Two-electron density-matrix bounds for triplet H₃SiP with Si–P at 3.3 Å, (6e, 5o)

The model geometry, chosen for the triplet, is C3v, with these bond lengths in Å: Si–P 2.26; each Si–H 1.49. Angle: H1–Si–H2 109°. From there Si–P is set to 3.3 Å, the pieces moving rigidly. H is the Coulomb Hamiltonian of 6 electrons in the 5 natural orbitals of a ³A″ CASSCF/cc-pVDZ solution, with 13 inner orbitals (10 a′, 3 a″) kept full. This finite model is defined by its integrals in double precision, and its lower bounds say nothing about the continuum.

Orbitals (Cs labels; main atomic weights):
1 (a′): P 3s
2 (a′): σ(Si–P); P 3p 53%, Si 3p 37%
3 (a′), 4 (a″): P 3p
5 (a′): σ*(Si–P); P 3p 46%, Si 3p 39%

The determinant Φ with occupations |22110⟩ and unpaired spins up lies at −631.3006 hartree. E is H's lowest triplet eigenvalue, in millihartree (mEh) from there, and −E will be called the correlation energy. How closely does each positivity condition bound E, and what does it forbid?

Energy bounds are rounded outwards (lower ones down, upper ones up). The gaps and percentages that follow come from the printed numbers, and are rounded up where marked ≤.

⟨H⟩ is linear in the one- and two-electron density matrices (the moments), so its minimum under conditions that every state obeys is a lower bound, here certified in interval arithmetic. The minimizing moments are called the optimum. With annihilators a, occupations n = a†a and their total N, ⟨B†B⟩ ≥ 0 for any linear combination B of monomials aa (D), a†a† (Q) or a†a (G). With S_z = S = 1, the sum rules are ⟨X(N↑ − 4)⟩ = ⟨X(N↓ − 2)⟩ = ⟨XS₊⟩ = 0 for X = 1 or a†a. They fix 6 ↑↑, 8 ↑↓ and 1 ↓↓ electron pairs, and 0, 3 and 3 hole pairs. The 273 distinct moments fill blocks of these sizes.
operators | A′ | A″
D, Q, ΔS_z = 0 | 17 | 8
D, Q, ΔS_z = ±1 | 6 | 4
G, ΔS_z = 0 | 34 | 16
G, ΔS_z = ±1 | 17 | 8

H couples Φ by V = 113 mEh to a function with occupations |20112⟩ that lies Δ = 279 above it, so those two alone reach about Δ/2 − √(V² + Δ²/4) = −40. Full CI (24 ³A″ functions) gives a state Ψ with the leading weights |22110⟩ 0.8067, |20112⟩ 0.1058, |21111⟩ 0.0862, |02112⟩ 0.0007, |12111⟩ 0.0004, |11112⟩ 0.0002 and occupations 1.998, 1.702, 1.000, 1.000, 0.300. Ψ proves E ≤ −50.2458 and is numerically exact, so a lower bound's gap to that is its own slack. Among cheaper upper bounds, CISD (22 functions) gives −50.2458, with excitations counted by orbital occupations.

In the ladder, Pauli caps each spin orbital at one electron. An eigenvalue is the least value of a condition's mean square over B with coefficients of norm 1, and the last column has those below −10⁻⁵ of the next two conditions, at each optimum.
conditions | E ≥ | gap | gap over −E | seconds | eigenvalues
D | −1091 | 1040.7542 | 2071% | 0.04 | Q −1.6, G −4.8
D+Pauli | −614 | 563.7542 | 1122% | 0.04 | Q −0.89, G −2.6
DQ | −51.617 | 1.3712 | 2.7% | 0.06 | G −0.013
DG | −54.18 | 3.9342 | 7.8% | 0.1 | Q −0.030
DQG | −50.2459 | 0.0001 | ≤ 0.00020% | 0.1 | –

D alone lets orbital 1 [P 3s] hold 2.95 electrons, and Pauli closes 46% of the D gap.

The D+Pauli optimum violates Q, for example on orbitals 1 [P 3s] and 5 [σ*(Si–P)]. For B = a†₁↑a†₅↑, B†B = (1−n₁↑)(1−n₅↑) = 1 − n₁↑ − n₅↑ + n₁↑n₅↑ has the rounded mean 0.000 in Ψ, but −0.661 in that optimum. In all, Q closes 99.8% of the D+Pauli gap. Imposing this inequality alone gives E ≥ −602, or 2.1% of the gain from Q. All of Q on these 2 orbitals gives E ≥ −595, or 3.4% of that gain.

The DQ optimum violates G, for example on orbitals 1 [P 3s], 2 [σ(Si–P)], 3 [P 3p] and 5 [σ*(Si–P)]. Take B₁ = a†₅↑a₃↑, B₂ = a†₂↓a₃↓ and B₃ = a†₁↓a₃↓.
rounded mean of | Ψ | DQ
B₁†B₁ = n₃↑(1−n₅↑) = n₃↑ − n₃↑n₅↑ | 0.8283 | 0.8257
B₂†B₂ = (1−n₂↓)n₃↓ = n₃↓ − n₂↓n₃↓ | 0.0216 | 0.0256
B₃†B₃ = (1−n₁↓)n₃↓ = n₃↓ − n₁↓n₃↓ | 0.0001 | 0.0017
B₁†B₂ = a†₃↑a₅↑a†₂↓a₃↓ = a†₂↓a†₃↑a₅↑a₃↓ | −0.1318 | −0.1368
B₁†B₃ = a†₃↑a₅↑a†₁↓a₃↓ = a†₁↓a†₃↑a₅↑a₃↓ | 0.0097 | 0.0176
B₂†B₃ = −n₃↓a†₁↓a₂↓ | −0.0015 | 0.0030
For B = B₁ + 4B₂ − 5B₃, the last column gives ⟨B†B⟩ = 0.8257 + 16×0.0256 + 25×0.0017 − 8×0.1368 − 10×0.0176 − 40×0.0030 = −0.1126, against 0.0850 in Ψ. In all, G closes 99.99% of the DQ gap. Imposing this 3×3 block alone gives E ≥ −51.598, or 1.4% of the gain from G. All of G on these 4 orbitals gives E ≥ −50.3256, or 94% of that gain.

The DG optimum violates Q, for example on orbitals 1 [P 3s], 2 [σ(Si–P)] and 5 [σ*(Si–P)]. Take B₁ = a†₂↓a†₅↑ and B₂ = a†₁↑a†₁↓.
rounded mean of | Ψ | DG
B₁†B₁ = (1−n₂↓)(1−n₅↑) = 1 − n₂↓ − n₅↑ + n₂↓n₅↑ | 0.022 | 0.023
B₂†B₂ = (1−n₁↑)(1−n₁↓) = 1 − n₁↑ − n₁↓ + n₁↑n₁↓ | 0.001 | 0.004
B₁†B₂ = a₅↑a₂↓a†₁↑a†₁↓ = a†₁↑a†₁↓a₅↑a₂↓ | 0.004 | 0.028
In the last column the cross term's size exceeds the Cauchy–Schwarz limit √(0.023×0.004) = 0.010. For B = B₁ − B₂, ⟨B†B⟩ = 0.023 + 0.004 − 2×0.028 = −0.029, against 0.015 in Ψ. In all, Q closes 99.997% of the DG gap. Imposing this 2×2 block alone gives E ≥ −53.64, or 14% of the gain from Q. All of Q on these 3 orbitals gives E ≥ −51.054, or 79% of that gain.

The optima's moments, here and above, are uncertified. In this selection, n with no arrow counts both spins, and S is an orbital's spin.
rounded mean of | Ψ | DQG | DQ
n₁ | 1.998 | 1.998 | 1.994
n₂ | 1.702 | 1.702 | 1.697
n₃, n₄ | 1.000 | 1.000 | 1.003
n₅ | 0.300 | 0.300 | 0.303
a†₅↑a†₅↓a₂↓a₂↑ | −0.292 | −0.292 | −0.289
a†₅↑a†₅↓a₁↓a₁↑ | −0.023 | −0.023 | −0.041
a†₂↑a†₂↓a₁↓a₁↑ | 0.008 | 0.008 | 0.015
S₃·S₄ | 0.250 | 0.250 | 0.249
S₂·S₃ | −0.022 | −0.022 | −0.023

So −50.2459 ≤ E ≤ −50.2458.